Temple and Schur bounds for Fe₃ as a triangle

All 3 sites are Fe³⁺ (s = 5/2). H = Σ J Sᵢ·Sⱼ over 3 bonds (model values, cm⁻¹):
J = 25 on 1–2
J = 18 on 1–3
J = 16 on 2–3
Bound E(S), the lowest energy of total spin S, and find the ground state's spin.

Bounds are rounded outwards (lower ones down, upper ones up), and the terms of Schur's sum are rounded up. Errors and differences come from the printed numbers.

With S(…) summing spins, H is H₀ = 25 S₁·S₂ + 16 S(1,2)·S₃ plus V = 2 S₁·S₃. If S(1,2) has spin a, H₀ has Kambe's levels ε = 4.5 a(a+1) + 8 S(S+1) − 288.75. Also 2 S₁·S₃ ≥ −2×(5/2)×(5/2 + 1) = −17.5.

By Weyl, a sector's nth level is at least its nth ε − 17.5; ρ is this bound for n = 2. Its first Kambe state has ⟨H⟩ = η ≥ E, where each bond of V adds J × projection factors × the dot product of the groups it joins. V's squared elements w to other states follow from 6j symbols, and only nonzero ones are listed. Temple gives E ≥ η − Σw/(ρ − η) if η < ρ. The Schur complement gives E ≥ L if L < ρ and Σ w/(ε − 17.5 − L) ≤ η − L.

S = 3/2, 4 multiplets: a = 1 at ε = −249.75, 2 at −231.75, 3 at −204.75, 4 at −168.75.
  η = −249.75 + 2×(1/2)×(−7/2) = −253.25, and ρ = −249.25.
  To a = 2 at −231.75: w = 2²×42/5 = 33.6
  Temple: E ≥ −253.25 − 33.6/4 ≥ −261.65.
  Schur: L = −257.39 works, as 33.6/8.14 ≤ 4.128 ≤ 4.14.

S = 1/2, 2 multiplets: a = 2 at ε = −255.75, 3 at −228.75.
  η = −255.75 + 2×(1/2)×(−7) = −262.75, and ρ = −246.25.
  To a = 3 at −228.75: w = 2²×27/16 = 6.75
  Temple: E ≥ −262.75 − 6.75/16.5 ≥ −263.16.
  Schur: L = −263.15 works, as 6.75/16.9 ≤ 0.4 ≤ 0.4.

Diagonalization certifies −255.18701 ≤ E(3/2) ≤ −255.18700. Errors from that upper end, relative to η − E ≈ −253.25 + 255.187 = 1.937, with Schur and Ritz keeping the lowest Kambe states exactly:
  Weyl: ≥ −267.25 (623%)
  Temple: ≥ −261.65 (334%)
  1 state: ≥ −257.39 (114%), ≤ −253.25 (100%)
  2 states: ≥ −255.204 (0.88%), ≤ −255.129 (3.0%)
  3 states: ≥ −255.18703 (<0.01%), ≤ −255.18680 (0.010%)

For other spins Weyl gives E(5/2) ≥ −236.25 from a = 0, E(7/2) ≥ −171.25 from a = 1, E(9/2) ≥ −81.25 from a = 2, and no less for the rest. So S = 1/2 is lowest, by between −255.18701 + 262.75 = 7.56299 and −255.187 + 263.15 = 7.963 cm⁻¹.